One proton and eight neutrons in the 0g9/2 shell with pairing and a hexadecapole force: bounds on the lowest I = 7/2, T = 7/2 level

One proton and eight neutrons occupy one j = 9/2 orbit, a finite basis of 20 states, as in the simplest model of ⁸⁹Nb on a ⁸⁰Zr core. In MeV,
H = −5 n₀ − 0.6 n₁ − 0.02 n₂ + 0.4 n₃ + 0.41 n₄ + 0.02 n₅ − 0.38 n₆ − 0.26 n₇ + 0.43 n₈ − 0.13 n₉,
where n_J counts the pairs of angular momentum J = 0, …, 9 (isospin 1 for even J, 0 for odd). The pair energies are those of a hexadecapole–hexadecapole attraction, rounded, with a further 4 MeV of attraction for J = 0. Bound E, the lowest of the four levels with total spin I = 7/2 and isospin T = 7/2.

Bounds are rounded outwards (lower ones down, upper ones up), and the certificate's collected terms down. Gaps and percentages come from the printed numbers.

⟨H⟩ depends only on the mean n_J ≥ 0, so minimizing it under any conditions that every state obeys bounds E from below. There are 9·8/2 = 36 pairs, so E ≥ 36·(−5) = −180. Written as a sum over pairs, T² fixes Y = n₀ + n₂ + n₄ + n₆ + n₈ at T(T + 1)/2 + 3·9·7/8 = 63/2. Likewise I² fixes X = 2 n₁ + 6 n₂ + 12 n₃ + 20 n₄ + 30 n₅ + 42 n₆ + 56 n₇ + 72 n₈ + 90 n₉ at I(I + 1) + 9·7·j(j + 1) = 63/4 + 6237/4 = 1575. These sum rules give −69.85, at n₀ = 61/4, n₈ = 65/4 and n₉ = 9/2.

The square of the rank-k multipole operator (k = 2, …, 9) can't be negative. Recoupled into pairs, it is G_k = 9 + 2 Σ R_k(J) n_J ≥ 0, with R_k(J) = −10(−1)^J{9/2 9/2 J; 9/2 9/2 k} (a 6j symbol). The isovector one (k ≥ 1) is G′_k = 27 + 2 (Σ_(J even) − 3 Σ_(J odd)) R_k(J) n_J ≥ 0. The SO(5) quasi-spin Casimir gives n₀ = [(9 − v)(17 − v)/4 + t(t + 1) − 63/4]/10 at seniority v and reduced isospin t. State counting allows (v, t) = (3, 3/2) and (3, 1/2), with n₀ = 9/10 and 3/5, so 3/5 ≤ n₀ ≤ 9/10.

Of these 19 inequalities the minimum violates ten. Each step imposes the violated one that raises the bound most. Only the closest runners-up are named, and bounds come from the unrounded minima.
1. Imposing n₀ ≤ 9/10 gives E ≥ −17.33, at n₀ = 9/10, n₁ = 72/55, n₆ = 153/5 and n₉ ≈ 3.19. In its place, G₅ (which was −29) would give −22.02, G₇ (which was −22) would give −34.09 and G₉ (which was −22) would give −36.48.
2. G₆ = 9 + (858 n₀ + 130 n₁ − 416 n₂ − 160 n₃ + 328 n₄ + 104 n₅ − 365 n₆ + 247 n₇ − 75 n₈ + 9 n₉)/429 is −14.8 there. Imposing G₆ ≥ 0 gives E ≥ −8.55, at n₀ = 9/10, n₄ ≈ 5.59, n₆ = 747/38, n₇ = 9/2 and n₈ ≈ 5.36. In its place, G₇ (which was −10) would give −12.24, G₂ (which was −13) would give −12.60 and G′₂ (which was −18) would give −17.20.
3. G₇ = 9 − (43758 n₀ − 5746 n₁ − 21216 n₂ + 11424 n₃ + 11288 n₄ − 19176 n₅ + 12597 n₆ − 4603 n₇ + 927 n₈ − 81 n₉)/21879 is −6.28 there. Imposing G₇ ≥ 0 gives E ≥ −5.85, at n₀ = 9/10, n₂ ≈ 3.08, n₄ ≈ 4.58, n₆ ≈ 14.63, n₇ = 9/2 and n₈ ≈ 8.31. In its place, G₂ (which was −14) would give −6.76.
4. G₂ = 9 + (66 n₀ + 58 n₁ + 43 n₂ + 23 n₃ + n₄ − 19 n₅ − 32 n₆ − 32 n₇ − 12 n₈ + 36 n₉)/33 is −6.62 there. Imposing G₂ ≥ 0 gives E ≥ −5.39, at n₀ = 9/10, n₁ ≈ 3.05, n₂ ≈ 1.87, n₄ ≈ 3.61, n₆ ≈ 13.48, n₇ ≈ 1.45 and n₈ ≈ 11.64.
5. G₃ = 9 − (6006 n₀ + 4550 n₁ + 2093 n₂ − 555 n₃ − 2429 n₄ − 2709 n₅ − 1120 n₆ + 1568 n₇ + 2940 n₈ − 1764 n₉)/3003 is −2.9 there. Imposing G₃ ≥ 0 gives E ≥ −5.32, at n₀ = 9/10, n₁ ≈ 2.19, n₂ ≈ 2.38, n₄ ≈ 4.23, n₆ ≈ 13.57, n₇ ≈ 1.67, n₈ ≈ 10.43 and n₉ ≈ 0.639. In its place, G₅ (which was −1.5) would give −5.33.
Now all 19 hold. For a certificate, subtract the conditions with rounded multipliers, collect terms, and give all 36 pairs the lowest coefficient:
H ≥ H − 5.5 (9/10 − n₀) − 0.525 G₆ − 0.345 G₇ − 0.0917 G₂ − 0.0225 G₃ − 0.995 (Y − 63/2) − 0.0082 (X − 1575)
≥ 30.4497 − 0.9934 n₀ − 0.9932 n₁ − 0.9935 n₂ + 0.6094 n₃ − 0.9934 n₄ − 0.6232 n₅ − 0.9936 n₆ − 0.9934 n₇ − 0.9937 n₈ − 0.9936 n₉
≥ 30.4497 − 36·0.9937 ≥ −5.33. The unrounded certificate, which isn't printed, proves the stronger −5.32.
Leaving out one group at a time, the linear program falls to −12.23 without seniority, to −11.66 without the even-rank G_k and to −6.41 without the odd-rank G_k, and can spare the G′_k.

Trial states in this sector bound E from above. One of greatest G₂, with n_J ≈ 0.66, 0.32, 4.43, 0.66, 6.14, 0.93, 9.05, 0.92, 11.21, 1.67, gives E ≤ 0.14. The best I = 7/2, T = 7/2 vector in 29 determinants (30 ms), with n_J ≈ 0.88, 0.19, 4.44, 0.33, 5.96, 1.08, 8.71, 1.87, 11.51, 1.03, gives E ≤ −0.96. The best vector's excess of 4.37 MeV over −5.33 comes from the certificate's terms (multiplier times value in the unrounded state), led by 0.525·2.87 for G₆ (34%), 0.345·4.20 for G₇ (33%), 1.6031·0.329 for n₃ (12%), 0.3705·1.08 for n₅ (9%) and 0.0917·3.34 for G₂ (7%).

For O of the form a†a†a† (T1) or a†a†a (T2), the three-body terms of O†O + OO† ≥ 0 cancel, which leaves 49 matrix conditions on the n_J, of size ≤ 10. Step 5 violates 19, above all T2 at rank 5/2 and isospin 1/2. That one implies −14 n₀ − 74 n₁ + 57 n₂ − 16 n₃ + 18 n₄ + 92 n₅ − 20 n₆ + 78 n₇ − 5 n₈ − 33 n₉ ≥ 0, where step 5 has −177, and this cut alone gives −5.21. With all 49, a minimum (uncertified) has n_J ≈ 0.90, 0.72, 3.61, 0.00, 5.44, 0.43, 12.11, 1.76, 9.44, 1.60.
conditions | E ≥ | gap | time
sum rules | −69.85 | 1269% | <1 ms
linear program | −5.32 | 80% | 2 ms
+ T1 | −5.01 | 75% | 20 ms
+ T2 | −3.97 | 55% | 60 ms
Gaps to the upper bound are shares of the 5.43 MeV spread of the pair energies. So −3.97 ≤ E ≤ −0.96 MeV, with the lower bound from the T2 row, whose own certificate isn't printed.

For 9 nucleons and I = 7/2, each isospin has its own value of Y, and so its own two lower bounds and upper bound:
T | levels | linear program | + T1, T2 | E ≤
1/2 | 101 | −20.20 | −16.70 | −11.24
3/2 | 81 | −17.89 | −14.30 | −9.17
5/2 | 26 | −12.65 | −10.17 | −5.64
7/2 | 4 | −5.32 | −3.97 | −0.96
The best trial state has T = 1/2, but these figures don't exclude T = 3/2 as the lowest.